The three lowest ¹D levels of O⁶⁺, with all forces screened at κ = 0.1

Two electrons move in continuous space around a fixed nucleus of charge 8. In atomic units,
H = p₁²/2 + p₂²/2 − 8exp(−0.1r₁)/r₁ − 8exp(−0.1r₂)/r₂ + exp(−0.1r₁₂)/r₁₂.
The ¹D sector has L = 2, even parity and symmetry in the positions of 1 and 2. Its continuum starts at E∞, the screened 1s energy of O⁷⁺. Enclose its lowest levels E₁ ≤ E₂ ≤ E₃, relative to the binding energies Bₖ = E∞ − Eₖ, taking the bound on E₄ from a homotopy.

Bounds and the final ranges are rounded outwards (lower ends down, upper ends up), but Ritz values along the path to the nearest. Gaps, shortfalls and margins come from the printed numbers, unless stated otherwise.

The start. Dropping exp(−0.1r₁₂)/r₁₂ leaves H(0), two electrons in −8exp(−0.1r)/r. Counting nodes in interval arithmetic gives −31.207438550 ≤ E∞ ≤ −31.207438549. Every other orbital lies above −7.3, and twice that exceeds E∞, so below E∞ one electron stays in 1s. Screening raises a level by between 0 and 0.8:
orbital | Coulomb | screened ≥ | Coulomb + 0.8
3d | −3.55556 | −2.80575 | −2.75556
4d | −2.00000 | −1.29630 | −1.20000
5d | −1.28000 | −0.63084 | −0.48000
6d | −0.88889 | −0.30048 | −0.08889
7d | −0.65306 | −0.12958 | 0.14694
8d | −0.50000 | −0.04383 | 0.30000
Adding E∞, the lowest ¹D levels of H(0) are at least −34.0132 (1s3d), −32.5038 (1s4d), −31.8383 (1s5d), −31.5080 (1s6d), −31.3371 (1s7d) and −31.2513 (1s8d).

The homotopy. H(t) = H(0) + t exp(−0.1r₁₂)/r₁₂ increases with t, so a lower bound on a level holds for all later t. Each step picks a t at which level j is still under the known bound ρ on level j + 1, and bounds level j by Temple's inequality, Eⱼ ≥ ⟨H⟩ − σ²/(ρ − ⟨H⟩), for a function of 138 terms with variance σ². It starts from H(0)'s level 6, and rounds each bound down:
t | known | ⟨H(t)⟩ | σ² | new
1 | E₆ ≥ −31.2513 | −31.27677 | 2.07e-5 | E₅ ≥ −31.2776
1 | E₅ ≥ −31.2776 | −31.38805 | 8.19e-4 | E₄ ≥ −31.3955
So the index falls from 6 to 4, and that level's Ritz value at t = 1 is −31.3952.

The lowest Ritz values along the path, in the homotopy's space of 138 terms:
t | E₁ | E₂ | E₃ | E₄ | E₅
0 | −34.0132 | −32.5037 | −31.8383 | −31.5079 | −31.3370
0.25 | −33.8191 | −32.4053 | −31.7839 | −31.4772 | −31.3201
0.5 | −33.6322 | −32.3109 | −31.7321 | −31.4481 | −31.3045
0.75 | −33.4523 | −32.2204 | −31.6827 | −31.4208 | −31.2900
1 | −33.2795 | −32.1339 | −31.6359 | −31.3952 | −31.2768

Temple and Lehmann. Take the bound on E₄ as ρ = −31.3955. No level lies between E₃ and ρ, so (H − E₃)(H + 31.3955) ≥ 0. Any ψ with ⟨H⟩ < −31.3955 and variance σ² then gives E₃ ≥ ⟨H⟩ − σ²/(−31.3955 − ⟨H⟩). Temple's bound uses the third Rayleigh–Ritz function, and Lehmann's the function that maximizes the right-hand side, among
ψ = [w₂²P(Ω) + w₁w₂P(Ω − 2) + w₁²P(Ω − 4)] exp(−8r₁ − 1.1r₂) + [w₂²P(Ω − 2) + w₁w₂P(Ω − 3)] exp(−8r₁ − 8r₂) + (1 ↔ 2),
where wⱼ = xⱼ + iyⱼ, and each P(n) is any polynomial of degree n in r₁, r₂, r₁₂ (absent for n < 0). The table gives the Ritz upper bound, that function's variance, the two lower bounds, and the gap from Lehmann to Ritz.
Ω | terms | Ritz | σ² | Temple | Lehmann | gap/B₃ | seconds
1 | 4 | −0.33 | 345 | – | – | – | 0.04
2 | 12 | −31.590 | 0.0433 | −31.82 | −31.669 | 0.18 | 0.1
3 | 29 | −31.625 | 0.0543 | −31.87 | −31.660 | 0.082 | 0.3
4 | 59 | −31.6346 | 0.0154 | −31.700 | −31.6374 | 0.0065 | 0.4
5 | 107 | −31.63578 | 0.00179 | −31.6433 | −31.63667 | 0.0021 | 2
6 | 177 | −31.635866 | 1.40e-4 | −31.63645 | −31.635939 | 1.7e-4 | 4
Up to Ω = 1 the Ritz value exceeds −31.3955, so no lower bound is given. Interval arithmetic certifies −31.635939 ≤ E₃ ≤ −31.635866, and the upper bound gives the scale B₃ ≈ 0.4284.

A certificate of 10 terms:
ψ = (r₂ + 0.00751r₁₂ − 0.752r₂² − 0.00782r₁² − 0.00479r₂r₁₂ + 0.123r₂³ + 0.00264r₁²r₂ + 0.000674r₂²r₁₂) w₂² exp(−8r₁ − 1.1r₂) + (7.99r₂ + 0.862r₁₂) w₂² exp(−8r₁ − 8r₂) + (1 ↔ 2)
has ⟨H⟩ ≈ −31.5325 and σ² ≈ 0.0174. Subtracting 0.0174/0.137 gives E₃ ≥ −31.660, which is 0.056 B₃ short of the upper bound. Refitting without each term in turn, with unrounded coefficients, multiplies the shortfall by 5.3, 1.0, 7.5, 1.0, 1.0, 11, 1.0, 1.0, 1.1, 1.0.

Uncertified moments of three trial functions for E₃, where a cusp is the mean logarithmic slope of ψ at contact:
function | Ritz, Ω = 2 | Lehmann, Ω = 2 | Ritz, Ω = 6
⟨r₁⟩ = ⟨r₂⟩ | 3.360 | 3.375 | 2.726
⟨r₁₂⟩ | 6.534 | 6.565 | 5.268
⟨1/r₁₂⟩ | 0.1846 | 0.1728 | 0.2606
cusp in r₁ (Kato's value: −8) | −8.000 | −8.000 | −8.000

Level 2. The lower bound on E₃, rounded down, now serves as ρ = −31.636, with
ψ = [w₂²P(Ω) + w₁w₂P(Ω − 2) + w₁²P(Ω − 4)] exp(−8r₁ − 2.3r₂) + [w₂²P(Ω − 2) + w₁w₂P(Ω − 3)] exp(−8r₁ − 8r₂) + (1 ↔ 2).
Ω | terms | Ritz | σ² | Temple | Lehmann | gap/B₂ | seconds
1 | 4 | −31.778 | 0.954 | −38.5 | −33.3 | 1.6 | 0.03
2 | 12 | −32.093 | 0.217 | −32.57 | −32.23 | 0.15 | 0.1
3 | 29 | −32.129 | 0.0435 | −32.218 | −32.143 | 0.015 | 0.3
4 | 59 | −32.13357 | 0.00490 | −32.1435 | −32.13455 | 0.0011 | 0.4
5 | 107 | −32.133860 | 4.08e-4 | −32.13468 | −32.133930 | 7.6e-5 | 1
6 | 177 | −32.1338773 | 2.61e-5 | −32.133930 | −32.1338820 | 5.1e-6 | 3
At Ω = 2, by the unrounded values, Lehmann gives up about 0.015 in ⟨H⟩ to cut σ² from 0.217 to 0.0638. So −32.1338820 ≤ E₂ ≤ −32.1338773, and the upper bound gives the scale B₂ ≈ 0.9264.

A certificate of 9 terms:
ψ = (1 − 0.097r₂ − 0.16r₁r₂ + 0.16r₁r₁₂ − 0.17r₂³ + 0.043r₁r₂² − 0.043r₁r₁₂²) w₂² exp(−8r₁ − 2.3r₂) + (−0.14 + 0.75r₁₂) w₂² exp(−8r₁ − 8r₂) + (1 ↔ 2)
has ⟨H⟩ ≈ −32.1196 and σ² ≈ 0.0154. Subtracting 0.0154/0.4836 gives E₂ ≥ −32.152, which is 0.020 B₂ short of the upper bound. Refitted without each term in turn, the shortfall grows by factors of 18, 1.2, 1.5, 1.5, 69, 1.3, 1.4, 1.1, 1.6.

What mattered for E₂. With the space at Ω = 5 restricted in one way at a time, the unrounded bounds lie this far from the unrounded Ritz value at Ω = 6, in units of B₂:
restriction | terms | Ritz above | Lehmann below
full space | 107 | 1.8e-5 | 5.6e-5
without exp(−8r₁ − 8r₂) | 80 | 8.6e-5 | 0.0018
no r₁₂ in P | 48 | 1.7e-4 | 0.017
even powers of r₁₂ in P | 68 | 4.2e-5 | 0.0085
P linear in r₁₂ | 78 | 2.3e-5 | 0.0016
P quadratic in r₁₂ | 95 | 1.9e-5 | 1.8e-4
only the factor w₂² | 76 | 4.6e-5 | 0.0020

Level 1. The lower bound on E₂, rounded down, now serves as ρ = −32.14, with
ψ = [w₂²P(Ω) + w₁w₂P(Ω − 2) + w₁²P(Ω − 4)] exp(−8r₁ − 3r₂) + [w₂²P(Ω − 2) + w₁w₂P(Ω − 3)] exp(−8r₁ − 8r₂) + (1 ↔ 2).
Ω | terms | Ritz | σ² | Temple | Lehmann | gap/B₁ | seconds
0 | 1 | −33.0 | 0.921 | −34.1 | −34.1 | 0.53 | 0.03
1 | 4 | −33.260 | 0.116 | −33.37 | −33.317 | 0.028 | 0.04
2 | 12 | −33.2784 | 0.0226 | −33.299 | −33.2881 | 0.0047 | 0.2
3 | 29 | −33.27945 | 0.00305 | −33.2822 | −33.2813 | 8.9e-4 | 0.3
4 | 59 | −33.27949 | 3.35e-4 | −33.27979 | −33.27969 | 9.7e-5 | 0.8
5 | 107 | −33.2794955 | 3.39e-5 | −33.279526 | −33.279514 | 8.9e-6 | 2
6 | 177 | −33.27949566 | 3.94e-6 | −33.2794992 | −33.2794974 | 8.4e-7 | 5
So −33.2794974 ≤ E₁ ≤ −33.27949566, and the upper bound gives the scale B₁ ≈ 2.072.

A certificate of 8 terms:
ψ = (1 + 1.06r₂ − 0.425r₁r₂ + 0.422r₁r₁₂ + 0.168r₂³ + 0.19r₁r₂r₁₂ − 0.187r₁r₁₂²) w₂² exp(−8r₁ − 3r₂) + (0.726r₁₂) w₂² exp(−8r₁ − 8r₂) + (1 ↔ 2)
has ⟨H⟩ ≈ −33.27924 and σ² ≈ 0.00708. Subtracting 0.00708/1.13924 gives E₁ ≥ −33.2855, which is 0.0029 B₁ short of the upper bound. Refitted without each term in turn, the shortfall grows by factors of 27, 14, 2.0, 2.0, 3.0, 1.4, 1.4, 1.7.

Where the slack in E₁ is. By quadrature, each range of the larger distance holds these shares of the Ritz function's probability and variance:
max(r₁, r₂) | probability at Ω = 5 | σ² at Ω = 2 | σ² at Ω = 5
below 0.06 | < 0.1% | 0.1% | < 0.1%
0.06 to 0.3 | < 0.1% | 37.8% | 19.3%
0.3 to 2 | 81.3% | 54.0% | 76.5%
2 to 4 | 18.6% | 7.7% | 3.9%
above 4 | 0.1% | 0.4% | 0.3%

What the starting level buys:
start at t = 0 | steps in t | E₄ ≥ | margin over E₃'s upper bound, in B₃
E₄ ≥ −31.508 | none | −31.508 | 0.30
E₅ ≥ −31.3371 | 1 | −31.396 | 0.56
E₆ ≥ −31.2513 | 1, 1 | −31.3955 | 0.56

What follows. One unit of energy is about 27.211 eV, and the approximate values come from the lower ends. The last 2 columns show how far each lower bound falls short of the best upper one, divided by that level's scale.
k | Bₖ | ≈ Bₖ in eV | H(0) | Lehmann
1 | 2.07205711 to 2.07205886 | 56.4 | 0.35 | 8.4e-7
2 | 0.9264387 to 0.9264435 | 25.2 | 0.40 | 5.1e-6
3 | 0.428427 to 0.428501 | 11.7 | 0.47 | 1.7e-4
The fourth ¹D level is bound by at most 0.19.